Choosing moments to bound the energy of a C₁₂H₁₂ non-Kekulé diradical with one square in the Hubbard model

The molecule is C₁₂H₁₂, with the SMILES [CH2]C=C(C=C)C(=C)C1=CC([CH2])=C1. Its 12 carbons, numbered in that order, have one π orbital each, and the 12 bonds are 1–2–3–4–5, 6–7, 8–9–10–11, 3–6, 6–8, 8–12 and 10–12. The Hamiltonian is H = −t Σ hᵢⱼ + U Σ nᵢ↑nᵢ↓, where hᵢⱼ = Σσ (c†ᵢσ cⱼσ + h.c.) hops along a bond. Here t = 1 and U = 4, so energies are in units of t.

E₀ is the lowest energy of this finite lattice model with 12 π electrons. Which of nine families of constraints raise a lower bound on it most cheaply?

Bounds are rounded outwards (lower ones down, upper ones up). Unless stated otherwise, gaps and percentages come from the printed numbers.

The Hückel levels are ±2.358, ±1.932, ±1.199, ±1, ±0.518 and 0 (twice), so 12 free electrons leave an open shell, with two in the two orbitals at 0, at a total of −14.01. With the interaction, the best determinant found, which breaks spin symmetry with |n↑ − n↓| up to 0.88, gives E₀ ≤ −5.4296, and a Lanczos vector of spin 0 over 853,776 determinants gives E₀ ≤ −6.5229. Their difference, 1.0933, serves as the correlation energy.

A ground state makes the matrix ⟨A†B⟩ positive semidefinite for A, B in any list of operators, and has ⟨A†(Σnᵢ − 12)⟩ = 0, so the least ⟨H⟩ under these conditions is a lower bound. The first list has 1, cᵢσ, nᵢ, nᵢ↑nᵢ↓, cᵢ↑cᵢ↓, the spins Sᵢ and their adjoints. Averaging over spin rotations, particle–hole conjugation and the four permutations of the atoms that preserve H leaves 190 unknown moments, and the bound is −14.0143, which up to rounding is no better than dropping the interaction. No state has the optimal moments found. They make atom 10 empty, single and double with probabilities p₀ = 0.000, p₁ = 1.000 and p₂ = 0.000, for which Cauchy–Schwarz limits √(⟨h₉,₁₀⟩² + ⟨h₁₀,₁₁⟩² + ⟨h₁₀,₁₂⟩²) to √(8p₁)(√p₀ + √p₂) = 0.00, yet they have √(0.759² + 1.675² + 0.759²) = 1.99.

At atom 3 the equations of motion are
  [c₃↑, H] = −c₂↑ − c₄↑ − c₆↑ + 4n₃↓c₃↑,
  [n₃↓c₃↑, H] = 4n₃↓c₃↑ − (n₃↓c₂↑ − S⁻₃c₂↓ + c†₂↓c₃↑c₃↓) − (n₃↓c₄↑ − S⁻₃c₄↓ + c†₄↓c₃↑c₃↓) − (n₃↓c₆↑ − S⁻₃c₆↓ + c†₆↓c₃↑c₃↓).
They suggest some of these nine candidates, each taken together with adjoints, spin-rotated images and i ↔ j:
- Hubbard operators: nᵢ↓cᵢ↑ on the 12 atoms
- hops: Σσ c†ᵢσ cⱼσ on the 12 bonds
- spin-flip hops: c†ᵢ↑cⱼ↓ on the 12 bonds
- spin-dressed electrons: Sᶻᵢcⱼ↑ + S⁻ᵢcⱼ↓ on the 12 bonds
- charge-dressed electrons: nᵢcⱼ↑ on the 12 bonds
- electron triples: cᵢ↑cᵢ↓cⱼ↑ on the 12 bonds
- spin twists: Sᵢ×Sⱼ on the 12 bonds
- distant spin dressings: Sᶻᵢcₖ↑ + S⁻ᵢcₖ↓ on the 14 pairs i, k two bonds apart
- two-site density matrices: ρ ⪰ 0 on the 12 bonds

Each round tries every candidate left. The table gives the share of the remaining gap that it closes, and in brackets the moments that it adds. Of those that close at least 2% and a third of the round's largest share, the best per added moment is kept. A row ends when its family is kept. We stop after six rounds. Figures for sets whose bounds aren't printed use unrounded values.

candidate | round 1 | round 2 | round 3 | round 4 | round 5 | round 6
Hubbard operators | 85% (56) | 74% (48)
hops | 50% (130) | 28% (130) | 0% (130) | 0% (130) | 0.3% (130) | 0% (111)
spin-flip hops | 3% (68) | 20% (68) | 1% (68) | 15% (68) | 10% (113) | 2% (111)
spin-dressed electrons | 0% (126) | 39% (118) | 58% (180)
charge-dressed electrons | 64% (126) | 41% (118) | 16% (180) | 4% (270) | 9% (270) | 9% (364)
electron triples | 0% (83) | 8% (75) | 0% (75) | 0% (75) | 0% (75) | 0% (75)
spin twists | 0% (34) | 20% (34) | 0% (34) | 21% (34)
distant spin dressings | 0% (148) | 15% (148) | 37% (215) | 55% (341) | 44% (341)
two-site density matrices | 40% (8)

round | added | moments | largest block | seconds for the kept set | E₀ ≥ | gap/correlation energy
1 | two-site density matrices | 198 | 10 | 0.06 | −10.9925 | 409%
2 | Hubbard operators | 246 | 18 | 0.07 | −7.6774 | 106%
3 | spin-dressed electrons | 426 | 34 | 0.1 | −7.0045 | 44%
4 | spin twists | 460 | 34 | 0.1 | −6.9029 | 35%
5 | distant spin dressings | 801 | 52 | 0.3 | −6.7356 | 19%
6 | charge-dressed electrons | 1165 | 68 | 0.6 | −6.7172 | 18%

The spin-dressed electrons work together with the two-site density matrices: they raise the bound by under 0.001 in round 1, but by 1.746 in round 2. Once the Hubbard operators are in, the gain from charge-dressed electrons falls from 1.851 to 0.187. Leaving one family out of the final set multiplies its gap by 1.04 (two-site density matrices), 5.9 (Hubbard operators), 2.8 (spin-dressed electrons), 1.02 (spin twists), 1.77 (distant spin dressings) and 1.09 (charge-dressed electrons).

Here are some uncertified moments of the optima found, beside the symmetry-averaged trial state's. Some spin correlations are left out.

moment | round 1 | round 2 | round 6 | trial state
⟨n₁↑n₁↓⟩ | 0.057 | 0.060 | 0.069 | 0.069
⟨n₂↑n₂↓⟩ | 0.057 | 0.096 | 0.099 | 0.100
⟨n₃↑n₃↓⟩ | 0.050 | 0.101 | 0.115 | 0.112
⟨n₆↑n₆↓⟩ | 0.043 | 0.111 | 0.118 | 0.121
⟨n₇↑n₇↓⟩ | 0.043 | 0.051 | 0.062 | 0.064
⟨n₈↑n₈↓⟩ | 0.039 | 0.099 | 0.112 | 0.114
⟨n₉↑n₉↓⟩ | 0.033 | 0.062 | 0.074 | 0.076
⟨h₁₂⟩ | 1.272 | 1.236 | 1.203 | 1.235
⟨h₂₃⟩ | 1.190 | 0.909 | 0.850 | 0.785
⟨h₃₆⟩ | 1.034 | 0.815 | 0.819 | 0.785
⟨h₆₇⟩ | 1.125 | 1.113 | 1.068 | 1.099
⟨h₆₈⟩ | 1.065 | 0.827 | 0.755 | 0.706
⟨h₈₉⟩ | 0.984 | 0.870 | 0.860 | 0.866
⟨h₉,₁₀⟩ | 0.972 | 0.793 | 0.682 | 0.652
⟨S₁·S₂⟩ | – | – | −0.478 | −0.500
⟨S₂·S₃⟩ | – | – | −0.243 | −0.209
⟨S₃·S₆⟩ | – | – | −0.210 | −0.203
⟨S₆·S₇⟩ | – | – | −0.389 | −0.406
⟨S₆·S₈⟩ | – | – | −0.172 | −0.163
⟨S₈·S₉⟩ | – | – | −0.299 | −0.307

With the multipliers checked in interval arithmetic, the families kept give −6.7172 ≤ E₀ ≤ −6.5229. For other values of U, here is the bracket with the first list and Hubbard operators, and the share of it that one more family closes.

U | 1 | 2 | 8 | 16
E₀ ≤ | −11.453 | −9.385 | −3.800 | −2.002
E₀ ≥ | −11.801 | −10.087 | −5.014 | −2.836
hops | 0% | 0% | 0% | 0%
spin-flip hops | 0% | 0% | 0% | 0%
spin-dressed electrons | 62% | 61% | 59% | 61%
charge-dressed electrons | 14% | 15% | 18% | 16%
electron triples | 0% | 0% | 0% | 0%
spin twists | 0% | 0% | 0% | 0%
distant spin dressings | 53% | 46% | 26% | 14%
two-site density matrices | 0% | 0% | 0% | 0%